Power iteration with two-sided bounds for hard-core bosons on a triangle with a tail

The bonds ⟨ij⟩ are 1–2, 1–3, 2–3, 3–4. N bosons, at most one to a site, have H = Σ [V nᵢnⱼ − t(bᵢ†bⱼ + bⱼ†bᵢ)]. Enclose the lowest eigenvalue E₀ for
  (a) N = 2; t = 1; V = 3
  (b) N = 2; t = 1; V = 6
  (c) N = 2; t = 1 on 3–4 and 2 elsewhere; V = 2 on 1–2 and −4 elsewhere
  (d) N = 2; t = 2; V = −1

Bounds are rounded outwards (lower ones down, upper ones up). Percentages come from the rounded numbers as printed.

(a) No off-diagonal element is positive, so by Perron–Frobenius some ground state is nonnegative and has every symmetry. Up to the site permutation (1 2), the amplitudes (with their weights) are ψ₁ on 1100 (1), ψ₂ on 1010 (2), ψ₃ on 1001 (2), ψ₄ on 0011 (1). The weight w counts the configurations that share an amplitude. H is symmetric for the squared norm Σ wψ², and ⟨H⟩ = Σ wψ(Hψ)/Σ wψ². On the amplitudes, H acts as
  (Hψ)₁ = 3ψ₁ − 2ψ₂
  (Hψ)₂ = −ψ₁ + 2ψ₂ − ψ₃
  (Hψ)₃ = −ψ₂ − ψ₃ − ψ₄
  (Hψ)₄ = −2ψ₃ + 3ψ₄

For any positive ψ, E₀ lies between the least and the greatest ratio Hψ/ψ (Collatz–Wielandt), taken entry by entry. A well-chosen constant minus H amplifies the ground state. Apply 3 − H repeatedly, removing common factors. Each row gives valid bounds, rounded outwards, with the first entry that sets each, and the best are kept:
ψ | Hψ | least ratio | greatest ratio
(1, 1, 1, 1) | (1, 0, −3, 1) | −3.0000 (ψ₃) | 1.0000 (ψ₁)
(2, 3, 6, 2) | (0, −2, −11, −6) | −3.0000 (ψ₄) | 0.0000 (ψ₁)
(6, 11, 29, 12) | (−4, −13, −52, −22) | −1.8334 (ψ₄) | −0.6666 (ψ₁)
(22, 46, 139, 58) | (−26, −69, −243, −104) | −1.7932 (ψ₄) | −1.1818 (ψ₁)
(92, 207, 660, 278) | (−138, −338, −1145, −486) | −1.7483 (ψ₄) | −1.5000 (ψ₁)
The last ψ has ⟨H⟩ = −1799136/1042646 ≤ −1.7255.

Hence −1.7483 ≤ E₀ ≤ −1.7255, a gap of 1.3% of the trial energy's depth below the best unsymmetrized configuration (at 0). Numerically (uncertified) E₀ ≈ −1.7260, so the lower bound has 98% of the slack.

(b) Now
  (Hψ)₁ = 6ψ₁ − 2ψ₂
  (Hψ)₂ = −ψ₁ + 5ψ₂ − ψ₃
  (Hψ)₃ = −ψ₂ − ψ₃ − ψ₄
  (Hψ)₄ = −2ψ₃ + 6ψ₄

Apply 6 − H repeatedly:
ψ | Hψ | least ratio | greatest ratio
(1, 1, 1, 1) | (4, 3, −3, 4) | −3.0000 (ψ₃) | 4.0000 (ψ₁)
(2, 3, 9, 2) | (6, 4, −14, −6) | −3.0000 (ψ₄) | 3.0000 (ψ₁)
(3, 7, 34, 9) | (4, −2, −50, −14) | −1.5556 (ψ₄) | 1.3334 (ψ₁)
(7, 22, 127, 34) | (−2, −24, −183, −50) | −1.4706 (ψ₄) | −0.2857 (ψ₁)
(44, 156, 945, 254) | (−48, −209, −1355, −366) | −1.4410 (ψ₄) | −1.0909 (ψ₁)
The last ψ has ⟨H⟩ = −2721234/1901174 ≤ −1.4313.

Hence −1.4410 ≤ E₀ ≤ −1.4313, a gap of 0.68% of the trial energy's depth below the best unsymmetrized configuration (at 0). Numerically E₀ ≈ −1.43141, so the lower bound has 99% of the slack.

(c) Now
  (Hψ)₁ = 2ψ₁ − 4ψ₂
  (Hψ)₂ = −2ψ₁ − 6ψ₂ − ψ₃
  (Hψ)₃ = −ψ₂ − 2ψ₃ − 2ψ₄
  (Hψ)₄ = −4ψ₃ − 4ψ₄

Apply 5 − H repeatedly:
ψ | Hψ | least ratio | greatest ratio
(1, 1, 1, 1) | (−2, −9, −5, −8) | −9.0000 (ψ₂) | −2.0000 (ψ₁)
(7, 14, 10, 13) | (−42, −108, −60, −92) | −7.7143 (ψ₂) | −6.0000 (ψ₁)
(77, 178, 110, 157) | (−558, −1332, −712, −1068) | −7.4832 (ψ₂) | −6.4727 (ψ₃)
The last ψ has ⟨H⟩ = (−42966 − 474192 − 156640 − 167676)/(5929 + 63368 + 24200 + 24649) ≤ −7.1223.

Hence −7.4832 ≤ E₀ ≤ −7.1223, a gap of 12% of the trial energy's depth below the best unsymmetrized configuration (at −4). Numerically E₀ ≈ −7.2300, so the lower bound has 70% of the slack.

(d) Now
  (Hψ)₁ = −ψ₁ − 4ψ₂
  (Hψ)₂ = −2ψ₁ − 3ψ₂ − 2ψ₃
  (Hψ)₃ = −2ψ₂ − 2ψ₃ − 2ψ₄
  (Hψ)₄ = −4ψ₃ − ψ₄

Apply −H repeatedly:
ψ | Hψ | least ratio | greatest ratio
(1, 1, 1, 1) | (−5, −7, −6, −5) | −7.0000 (ψ₂) | −5.0000 (ψ₁)
(5, 7, 6, 5) | (−33, −43, −36, −29) | −6.6000 (ψ₁) | −5.8000 (ψ₄)
(33, 43, 36, 29) | (−205, −267, −216, −173) | −6.2122 (ψ₁) | −5.9655 (ψ₄)
(205, 267, 216, 173) | (−1273, −1643, −1312, −1037) | −6.2098 (ψ₁) | −5.9942 (ψ₄)
The last ψ has ⟨H⟩ = −1884512/307844 ≤ −6.1216.

Hence −6.2098 ≤ E₀ ≤ −6.1216, a gap of 1.7% of the trial energy's depth below the best unsymmetrized configuration (at −1). Numerically E₀ ≈ −6.1231, so the lower bound has 98% of the slack.